The transverse-field Ising model on a sawtooth ring of 5 triangles, at Γ = 0.5

With Pauli matrices on 10 sites, H = C − Γ Σ Xᵢ and C = Σ J ZᵢZⱼ over 15 bonds:
J = 2 on 1–3, 1–9, 3–5, 5–7, 7–9
J = 1 on 1–2, 3–4, 5–6, 7–8, 9–10
J = −1 on 1–10, 2–3, 4–5, 6–7, 8–9
Bound the lowest energy E₀.

Bounds are rounded outwards (lower ones down, upper ones up), and the values g(b) are rounded down before they are summed. Errors come from the printed bounds.

C is least, −14, in 20 configurations, such as {2,3,6,7} down, which frustrates 1–9, 9–10. So −14 − 10×0.5 = −19 ≤ E₀ ≤ −14. Give each site half of its bonds' energy, of size at most ½Σ|J|. Xᵢ anticommutes with that, so E₀ ≥ −5×√(0.5² + 1²) − 5×√(0.5² + 3²) ≥ −20.798. That ignores frustration. Sharing out only 0.2C, and bounding the rest by C's minimum, E₀ ≥ −0.8×14 − 5×√(0.5² + 0.2²) − 5×√(0.5² + 0.6²) ≥ −17.798.

No off-diagonal element is positive, so E₀ ≥ min Hψ/ψ over configurations, for any ψ > 0 (Barta). Take ψ = r^(C/2) with r = 0.63. If flipping site i raises C by 2bᵢ, then Hψ/ψ = Σ g(bᵢ) with g(b) = −b/2 − 0.5×0.63ᵇ, which is at least −3.032 at b = 6, −2.079 at 4, −1.199 at 2, −0.5 at 0, −0.26 at −2, −1.175 at −4, −4.997 at −6. The worst configuration at each value of C:
C | configurations | down spins of the worst | Hψ/ψ
−14 | 20 | {2,3,6,7} | 3g(6) + 5g(2) + 2g(0) ≥ −16.091
−10 | 80 | {1,2,3,6,7} | 2g(6) + g(4) + 4g(2) + g(0) + 2g(−2) ≥ −13.959
−6 | 120 | {1,4,5,6} | g(6) + 2g(4) + 2g(2) + 2g(0) + 3g(−2) ≥ −11.368
−2 | 240 | {2,3,6} | g(6) + 4g(2) + 3g(0) + g(−4) + g(−6) ≥ −15.5
2 | 340 | {1,4} | g(4) + 2g(2) + 4g(0) + g(−2) + g(−4) + g(−6) ≥ −12.909
6 | 160 | {1,2,4} | g(2) + 5g(0) + 2g(−2) + g(−4) + g(−6) ≥ −10.391
10 | 64 | {2,6} | 5g(0) + 2g(−2) + g(−4) + 2g(−6) ≥ −14.189
So Barta's bound is E₀ ≥ −16.091.

The eigenvector certifies −15.47856 ≤ E₀ ≤ −15.47855. It has mean X ≈ 0.39, and weight ≈ 0.90 on the 20 minima of C. Optimized Barta and Rayleigh bounds, with sizes counted after symmetry, and errors from that upper end relative to the 1.47855 that it gains below −14:
  log ψ ∝ C (1 parameter): −16.063 (40%) and −15.395 (5.7%)
  a weight per bond (3 parameters): −15.632 (10%) and −15.425 (3.6%)
  + ZᵢZⱼ at distance 2 (7 parameters): −15.494 (1.0%) and −15.468 (0.71%)
  + all ZᵢZⱼ (9 parameters): −15.492 (0.91%) and −15.468 (0.71%)
  + any function of each bᵢ (12 parameters, 0.1 s): −15.4821 (0.24%) and −15.47791 (0.043%)
Minimizing ⟨H⟩ subject only to ⟨O†O⟩ ≥ 0 needs no enumeration. It gives −18.141 (180%; 29 moments) with O spanned by 1 and single Paulis, −18.091 (177%; 67 moments) with bond ZZ too and −17.545 (140%; 449 moments, 0.3 s) with all bond strings.

The two simple lower bounds at other fields, each retuned, with wC shared out among the sites and the rest bounded by C's minimum:
Γ | w | anticommutation ≥ | r | Barta ≥ | E₀ ≤
0.25 | 0.1 | −15.90 | 0.55 | −14.90 | −14.62
1 | 0.45 | −21.59 | 0.71 | −18.91 | −17.82
3 | 1 | −37.03 | 0.8536 | −34.42 | −32.94
10 | 1 | −102.46 | 0.951 | −101.42 | −100.79